Ising model on the hexagonal diamond lattice, with J₁, J₁′, J₂ and Y

The infinite hexagonal diamond lattice has sites (1,0,−1), (0,0,0), (0,0,3), (1,0,4), repeated with periods (1,1,0), (−1,2,0) and (0,0,8), with metric R² = 8x² + 8xy + 8y² + z². Each site has a spin σ = ±1, and H = Σ J σᵢσⱼ + Σ Y σᵢσⱼσₖσₗ, counting each pair once, with couplings labelled by symmetry class. Y acts on every image of the tetrahedron (0,−1,−1), (1,0,−1), (0,0,0), (0,0,3) (3 per site).

class | R² | example | pairs per site
1 | 9 | (1,0,−1) to (0,0,0), Δz = ±1 | 3/2
1′ | 9 | (0,0,0) to (0,0,3), Δz = ±3 | 1/2
2 | 24 | (0,0,0) to (1,1,0), Δz = 0 | 3

Bound the ground-state energy per site, E₀, for (J₁, J₁′, J₂, Y) = (5, −1, 4, 1), (4, −1, 3, −1) and (−5, −4, 1, 1).

With spatial averages C = ⟨σᵢσⱼ⟩ and U = ⟨σᵢσⱼσₖσₗ⟩, the energy per site is E = (3/2)J₁C₁ + (1/2)J₁′C₁′ + 3J₂C₂ + 3YU. An inequality that holds in every state of a small cluster can be averaged over all the cluster's symmetry images. That makes it a linear constraint on these moments in any configuration, periodic or not. Below, a, b, c, … are the values on a cluster's sites, in order, and brackets give the classes of their pairs. Each step adds a constraint that the last optimum violates, and minimizes E again. The steps were picked from a wider search, with the final certificate known.

For (5, −1, 4, 1), E = (15/2)C₁ − (1/2)C₁′ + 12C₂ + 3U. Term by term, E ≥ −23 at the moments (C₁, C₁′, C₂, U) = (−1, 1, −1, −1).
On the equilateral triangle a (2,−1,0), b (0,0,0), c (1,1,0) [all pairs in class 2], ⟨(a+b+c)²⟩ = 3 + 6C₂ ≥ 1, as the sum is odd, so L₁ = 1 + 3C₂ ≥ 0. It was −2 at the last optimum; now linear programming gives E ≥ −15 at (−1, 1, −1/3, −1).
On the triangle a (1,0,−1), b (0,0,0), c (1,1,0) [ab, ac in class 1; bc in 2], (a+b+c)² ≥ 1 gives L₂ = 1 + 2C₁ + C₂ ≥ 0. It was −4/3; now E ≥ −10 at (−1/3, 1, −1/3, −1).
On the tetrahedron a (0,−1,−1), b (1,0,−1), c (0,0,0), d (0,0,3), add these lines, whose means follow the arrows:
  −cd → −C₁′
  −ab → −C₂
  abcd → U
Over 2⁴ states the least sum is −1, so L₃ = 1 − C₁′ − C₂ + U ≥ 0. It was −2/3; now E ≥ −29/3 at (−1/3, 1/3, −1/3, −1).
On the centred tetrahedron a (1,0,−4), b (1,0,−1), c (2,−1,0), d (0,0,0), e (1,1,0), add:
  ab → C₁′
  cd + ce + de → 3C₂
  abcd + abce + abde → 3U
Over 2⁵ states the least sum is −1, so L₄ = 1 + C₁′ + 3C₂ + 3U ≥ 0. It was −8/3; now E ≥ −8 at (−1/3, 1, −1/3, −1/3).
The certificate is E + 8 = (7/4)L₁ + (15/4)L₂ + L₄ + (3/2)(1 − C₁′), in which no term is negative. From above, a search of periodic cells suggests σ = −1 only where x + y ≡ 0 mod 2 (8-site cell). Per cell 8 of 12, 0 of 4 and 16 of 24 pairs are antiparallel, which matches the optimum, so E₀ = −8.
Relative to the ordering energy (a uniformly random configuration’s energy minus this one’s), 8, the gap went 188%, 88%, 25%, 21%, 0, and dropping one constraint reopens it to 44% (L₁), 63% (L₂) or 21% (L₄). For general couplings the multipliers are (4J₂ − J₁ − 4Y)/4 on L₁, 3J₁/4 on L₂, Y on L₄ and (2Y − J₁′)/2 on (1 − C₁′). Varying J₂ alone, the proof holds for J₂ ≥ 9/4.

For (4, −1, 3, −1), E = 6C₁ − (1/2)C₁′ + 9C₂ − 3U. With L₁ to L₄, E ≥ −17/2 at (−1/3, 1, −1/3, 1).
On the sites of L₃, add:
  −cd → −C₁′
  ab → C₂
  −abcd → −U
Over 2⁴ states the least sum is −1, so L₅ = 1 − C₁′ + C₂ − U ≥ 0. It was −4/3; now E ≥ −47/6 at (−1/3, −1/3, −1/3, 1).
On the sites of L₄, add:
  −ab → −C₁′
  cd + ce + de → 3C₂
  −(abcd + abce + abde) → −3U
Over 2⁵ states the least sum is −1, so L₆ = 1 − C₁′ + 3C₂ − 3U ≥ 0. It was −8/3; now E ≥ −11/2 at (−1/3, −1, −1/3, 1/3).
The certificate is E + 11/2 = L₁ + 3L₂ + L₆ + (1/2)(1 + C₁′). Take σ = −1 only where x − y + 3z ≡ 0, 1 mod 6 (8-site cell). Per cell 8 of 12, 4 of 4 and 16 of 24 pairs are antiparallel, which matches the optimum, so E₀ = −11/2.
Relative to the ordering energy, 11/2, the gap went 55%, 42%, 0, and dropping one constraint reopens it to 73% (L₂) or 42% (L₆). Dropping just L₁ costs nothing. The simpler choice of σ = −1 only where x − y ≡ 1 mod 3 (4-site cell) has moments (−1, 1, 1, 1), so the certificate's nonzero terms are L₁ = 4 and 1 + C₁′ = 2, and it lies 4 + (1/2)·2 = 5 above the lower bound.

For (−5, −4, 1, 1), E = −(15/2)C₁ − 2C₁′ + 3C₂ + 3U. With L₁ to L₆, E ≥ −23/2 at (1, 1, −1/3, −1/3).
On the sites of L₂, (b+c−a)² ≥ 1 gives L₇ = 1 − 2C₁ + C₂ ≥ 0. It was −4/3; now E ≥ −13/2 at (1/3, 1, −1/3, −1/3).
The certificate is E + 13/2 = (1/4)L₁ + (9/4)L₃ + (1/4)L₄ + (15/4)L₇. Take σ = −1 only where x − y ≡ 0, 1 mod 6 (8-site cell). Per cell 4 of 12, 0 of 4 and 16 of 24 pairs are antiparallel, which matches the optimum, so E₀ = −13/2.
Relative to the ordering energy, 13/2, the gap went 77%, 0, and dropping one constraint reopens it to 46% (L₃), 10% (L₄) or 77% (L₇). Dropping just L₁ costs nothing. As U = −1/3 − (1/6)L₁ + (1/4)L₃ + (1/4)L₄, any configuration within ε of E₀ has −1/3 − (2/3)ε ≤ U ≤ −1/3 + ε.

The searches whose results were kept took 1 s.